A donor at the edge of a square quantum well

An electron between hard walls at z = 0 and 0.75 has H = ½p² − 1/r, with r measured from z = 0 on the axis, in effective atomic units. In the continuum, enclose E, the second level with L_z = 0, measured from (8/9)π².

Bounds are rounded outwards (lower ones down, upper ones up), with the costs Δ rounded down, and θ and the lowest K up. Percentages come from the printed bounds, and the one after “at most” is rounded up.

With ρ the distance in the plane, 1/r ≤ 1/ρ gives the two-dimensional level n = 3/2, E ≥ −2/9.

Subband n is sin(nπz/0.75). The next six subbands, 2, 3, 4, 5, 6 and 7, cost 3, 8, 15, 24, 35 and 48 times (8/9)π² more than the lowest, or at least Δ = 26.3, 70.1, 131, 210, 307 and 421. Hydrogen's ground state gives ⟨1/r⟩ ≤ √(2⟨K⟩) for the whole kinetic energy K. The ratio of that bound to K's excess over the threshold falls as K grows. So in the higher subbands it is greatest at their lowest K, about 35.1, where it's √70.2/26.3 ≤ θ = 0.32. So 0.68Δ is left after the attraction. Let V(ρ) be the elements of 1/r from the lowest subband, with V₁ the diagonal one. Keeping that subband alone, the planar well of depth V₁ bounds E from above. Completing a square with each higher subband's remaining cost gives the deeper well W = V₁ + ΣV²/(0.68Δ), which bounds it from below. The table shows three of the V. Its W sums five, unrounded, and charges the rest of the variance to the sixth Δ.
ρ | 1/ρ | V₁ | V to 2 | V to 3 | V to 4 | variance of 1/r | W | 0.96/ρ + 0.012
0.03 | 33.3 | 3.20 | 1.5 | 0.80 | 0.58 | 3.6 | 3.34 | 32.0
0.06 | 16.7 | 3.10 | 1.3 | 0.65 | 0.42 | 2.5 | 3.21 | 16.0
0.1 | 10.0 | 2.93 | 1.1 | 0.46 | 0.27 | 1.6 | 3.01 | 9.61
0.2 | 5.00 | 2.51 | 0.71 | 0.18 | 0.078 | 0.54 | 2.54 | 4.81
0.4 | 2.50 | 1.84 | 0.29 | 0.014 | 0.011 | 0.084 | 1.84 | 2.41
0.8 | 1.25 | 1.13 | 0.069 | −0.0075 | 0.0031 | 0.0049 | 1.13 | 1.21
2 | 0.500 | 0.490 | 0.0059 | −0.0011 | 4.2e-4 | 3.7e-5 | 0.490 | 0.492
3 | 0.333 | 0.330 | 0.0018 | −3.7e-4 | 1.4e-4 | 3.5e-6 | 0.330 | 0.332
6 | 0.167 | 0.166 | 2.3e-4 | −4.9e-5 | 1.8e-5 | 5.7e-8 | 0.166 | 0.172
10 | 0.100 | 0.0999 | 5.1e-5 | −1.1e-5 | 4.0e-6 | 2.7e-9 | 0.0999 | 0.108
The last column is proved to exceed W, so E ≥ −0.012 − 0.96²/(2·1.5²) ≥ −0.217. The mean squared separation along z is 0.5625·(1/3 − 0.5/π²) ≈ 0.159, so far out V₁ ≈ 1/ρ − 0.0795/ρ³.

Fine staircases put V₁'s level between −0.157060 and −0.156827, so E ≤ −0.156827. All the V² add up to the variance of 1/r in the lowest subband, so W's sum can stop after a few terms, with the remainder charged to the next Δ:
terms | next Δ | lower | gap/binding | seconds
0 | 26.3 | −0.157496 | 0.43% | 0.7
1 | 70.1 | −0.157454 | 0.40% | 0.7
2 | 131 | −0.157450 | 0.40% | 0.7
3 | 210 | −0.157449 | 0.40% | 0.7
5 | 421 | −0.157449 | 0.40% | 0.7
So one subband misses at most 0.40% of the binding energy, which is taken at the upper bound. The staircases' own error is 37% of the last gap.

The one-subband state has ⟨ρ⟩ ≈ 4.88 and ⟨V₁⟩ ≈ 0.282, and ⟨V²⟩/Δ is 0.0065/26.3 ≈ 2.5e-4 for 2, 7.1e-4/70.1 ≈ 1.0e-5 for 3, 2.5e-4/131 ≈ 1.9e-6 for 4, 8.9e-5/210 ≈ 4.2e-7 for 5 and 4.6e-5/307 ≈ 1.5e-7 for 6 (uncertified).

Moving the donor (at the centre only odd n couple):
its z | θ | lower | upper | gap/binding
0.375 | 0.18 | −0.19152 | −0.19038 | 0.60%
9/32 | 0.32 | −0.18879 | −0.18667 | 1.1%
0.1875 | 0.32 | −0.17980 | −0.17737 | 1.4%
0.09375 | 0.32 | −0.16777 | −0.16643 | 0.81%
0 | 0.32 | −0.157449 | −0.156827 | 0.40%
−0.1875 | 0.32 | −0.142878 | −0.142575 | 0.21%